The Neumann gap of a polyomino of 13 squares

· · A B ·
· · · C D
E · F G ·
H I J K ·
L M · · ·

With ∂ψ/∂n = 0 on the boundary of these 13 unit squares, the continuum −∇² has λ₁ = 0. Bound λ₂. Does the Payne–Weinberger bound for convex regions survive?

Bounds are rounded outwards (lower ones down, upper ones up). Widths and ratios come from the printed bounds.

Let m be the mean of ψ on a square. Over adjacent pairs, Σ(m − m′)² ≤ ∫|∇ψ|², and the variance within the squares is at most ∫|∇ψ|²/π². Adding the variances between and within them gives 1/λ₂ ≤ 1/a + 1/π², where a is the gap of the squares' graph Laplacian.

Dropping GK and LM leaves a tree. Join every pair of squares by its path. By Cauchy–Schwarz, 13/a is at most the largest total length of the paths through one link.

link | smaller side | sizes | each side's summed distances to it | total length
FJ | ABCDFG | 6, 7 | 13, 12 | 6×7 + 7×13 + 6×12 = 205
FG | ABCDG | 5, 8 | 8, 19 | 5×8 + 8×8 + 5×19 = 199
IJ | EHILM | 5, 8 | 6, 20 | 5×8 + 8×6 + 5×20 = 188
CG | ABCD | 4, 9 | 4, 27 | 4×9 + 9×4 + 4×27 = 180
HI | EHL | 3, 10 | 2, 29 | 3×10 + 10×2 + 3×29 = 137
BC | AB | 2, 11 | 1, 37 | 2×11 + 11×1 + 2×37 = 107
AB | A | 1, 12 | 0, 48 | 12 + 48 = 60
EH | E | 1, 12 | 0, 40 | 12 + 40 = 52
HL | L | 1, 12 | 0, 40 | 12 + 40 = 52
CD | D | 1, 12 | 0, 39 | 12 + 39 = 51
IM | M | 1, 12 | 0, 33 | 12 + 33 = 45
JK | K | 1, 12 | 0, 30 | 12 + 30 = 42

So a ≥ 13/205 and λ₂ ≥ 0.0630. The full Laplacian has the diagonal (1, 2, 3, 1, 1, 2, 3, 3, 3, 3, 2, 2, 2). With 0.114 taken off it, the pivots are 0.886, 0.757, 1.57, 0.247, 0.886, 1.89, 0.067, 1.76, 2.32, −2.27, 21.9, 1.16, 0.0096. Only J's is negative, so a > 0.114 and λ₂ ≥ 0.112. From above, try a bilinear ψ with these corner values:

  ·   ·  21  20  19   ·
  ·   ·  21  18  16  15
−18 −18   2   7  12  16
−17 −15  −4   2   4   ·
−16 −14 −10  −1   2   ·
−16 −15 −14   ·   ·   ·

Summed from A to M, ∫|∇ψ|² = (34 + 52 + 400 + 52 + 34 + 364 + 336 + 30 + 424 + 468 + 76 + 16 + 84)/6 = 395, ∫ψ² = (14416 + 12016 + 6508 + 7852 + 10420 + 292 + 1572 + 8664 + 4360 + 612 + 148 + 8380 + 6360)/36 = 6800/3 and ∫ψ = 1. Without its mean, ψ gives λ₂ ≤ 0.175. On triangles of diameter h, Crouzeix–Raviart elements with Liu's correction, and conforming linear ones, give these lower and upper bounds:

h | edges | lower | upper | width/upper | time
1 | 90 | 0.130 | 0.178 | 27% | 9 ms
1/2 | 336 | 0.141 | 0.161 | 12% | 20 ms
1/4 | 1296 | 0.1465 | 0.1540 | 4.9% | 40 ms
1/8 | 5088 | 0.1487 | 0.1517 | 2.0% | 0.3 s (also bounding λ₃ to λ₆)

The farthest corners are 4 apart across and 5 in height. For a convex region, Payne and Weinberger would give λ₂ ≥ π²/41 ≥ 0.2407. Here that is false: it is 1.59 times the upper bound 0.1517, and the bilinear trial state already refutes it.